Pair creation of bosons on a graph of five sites and five bonds

The a are boson annihilation operators. Enclose the lowest eigenvalue E₀ of
  (a) H = 13a₁†a₁ + 13a₂†a₂ + 13a₃†a₃ + 18a₄†a₄ + 13a₅†a₅ + (4a₁a₂ + 4a₂a₃ + 2a₂a₄ + 3a₃a₄ + 2a₄a₅ + h.c.)
  (b) H = 6a₁†a₁ + 6a₂†a₂ + 7a₃†a₃ + 6a₄†a₄ + 6a₅†a₅ + (2a₁a₂ + 2a₂a₃ + 2a₂a₄ + 2a₃a₄ + 2a₄a₅ + h.c.)

Bounds are rounded outwards (lower ones down, upper ones up). Percentages come from the rounded numbers as printed.

(a) Write |A|² for A†A, and share each pair term between the squares of its two sites:
  |6a₁ + a₂†|² = 1 + 36a₁†a₁ + a₂†a₂ + (6a₁a₂ + h.c.)
  |2a₁† + 12a₂ + 2a₃† + a₄†|² = 9 + 4a₁†a₁ + 144a₂†a₂ + 4a₃†a₃ + a₄†a₄ + (24a₁a₂ + 4a₃†a₁ + 2a₄†a₁ + 24a₂a₃ + 12a₂a₄ + 2a₄†a₃ + h.c.)
  |2a₂† + 12a₃ + a₄†|² = 5 + 4a₂†a₂ + 144a₃†a₃ + a₄†a₄ + (24a₂a₃ + 2a₄†a₂ + 12a₃a₄ + h.c.)
  |a₂† + 2a₃† + 17a₄ + a₅†|² = 6 + a₂†a₂ + 4a₃†a₃ + 289a₄†a₄ + a₅†a₅ + (2a₃†a₂ + 17a₂a₄ + a₅†a₂ + 34a₃a₄ + 2a₅†a₃ + 17a₄a₅ + h.c.)
  |a₄† + 12a₅|² = 1 + a₄†a₄ + 144a₅†a₅ + (12a₄a₅ + h.c.)
Subtracting these from H with weights 1/3, 1/12, 1/12, 1/17, 1/12 leaves R, where
  204R = −395 + 136a₁†a₁ + 56a₂†a₂ + 88a₃†a₃ + 153a₄†a₄ + 192a₅†a₅ − (68a₃†a₁ + 34a₄†a₁ + 24a₃†a₂ + 34a₄†a₂ + 12a₅†a₂ + 34a₄†a₃ + 24a₅†a₃ + h.c.).
The quadratic part of 204R is (17/2)|4a₁ − 2a₃ − a₄|² + (3/4)|−a₂ − 2a₃ + 16a₅|² + (51/4)|−a₂ + 2a₃ − 2a₄|² + (17/10)|5a₂ − 7a₄|² + (51/5)|a₄|², so E₀ ≥ −395/204 ≥ −1.9363.

For an upper bound, take (14 − 2a₁†a₂† − 2a₂†a₃† − a₂†a₄† − a₃†a₄† − a₄†a₅†)|0⟩. With amplitudes v₀ and vᵢⱼ, pair couplings g and frequencies ω, the energy is 2v₀Σ gᵢⱼvᵢⱼ + Σ (ωᵢ + ωⱼ)vᵢⱼ² over the squared norm. So ⟨H⟩ = [28·(−23) + 26·4 + 26·4 + 31 + 31 + 31]/207 = −343/207 ≤ −1.6570.

Hence −1.9363 ≤ E₀ ≤ −1.6570, a gap of 17% of the trial energy's depth below the vacuum (at 0). Numerically (uncertified) E₀ ≈ −1.8838, so the upper bound has 81% of the slack.

(b) Take
  |4a₁ + a₂†|² = 1 + 16a₁†a₁ + a₂†a₂ + (4a₁a₂ + h.c.)
  |a₁† + 4a₂ + a₃† + a₄†|² = 3 + a₁†a₁ + 16a₂†a₂ + a₃†a₃ + a₄†a₄ + (4a₁a₂ + a₃†a₁ + a₄†a₁ + 4a₂a₃ + 4a₂a₄ + a₄†a₃ + h.c.)
  |a₂† + 6a₃ + a₄†|² = 2 + a₂†a₂ + 36a₃†a₃ + a₄†a₄ + (6a₂a₃ + a₄†a₂ + 6a₃a₄ + h.c.)
  |a₂† + a₃† + 5a₄ + a₅†|² = 3 + a₂†a₂ + a₃†a₃ + 25a₄†a₄ + a₅†a₅ + (a₃†a₂ + 5a₂a₄ + a₅†a₂ + 5a₃a₄ + a₅†a₃ + 5a₄a₅ + h.c.)
  |a₄† + 5a₅|² = 1 + a₄†a₄ + 25a₅†a₅ + (5a₄a₅ + h.c.)
Subtracting these from H with weights 1/4, 1/4, 1/6, 1/5, 1/5 leaves R, where
  60R = −128 + 105a₁†a₁ + 83a₂†a₂ + 33a₃†a₃ + 23a₄†a₄ + 48a₅†a₅ − (15a₃†a₁ + 15a₄†a₁ + 12a₃†a₂ + 10a₄†a₂ + 12a₅†a₂ + 15a₄†a₃ + 12a₅†a₃ + h.c.).
The quadratic part of 60R is 3|−a₂ − a₃ + 4a₅|² + (15/7)|7a₁ − a₃ − a₄|² + (15/91)|−7a₂ + 13a₃ − 8a₄|² + (2/871)|−125a₂ + 67a₄|² + (2415/67)|a₂|², so E₀ ≥ −32/15 ≥ −2.1334.

For an upper bound, take (7 − a₁†a₂† − a₂†a₃† − a₂†a₄† − a₃†a₄† − a₄†a₅†)|0⟩. So ⟨H⟩ = [14·(−10) + 12 + 13 + 12 + 13 + 12]/54 = −13/9 ≤ −1.4444.

Hence −2.1334 ≤ E₀ ≤ −1.4444, a gap of 48% of the trial energy's depth below the vacuum (at 0). Numerically E₀ ≈ −1.8318, so the upper bound has 56% of the slack.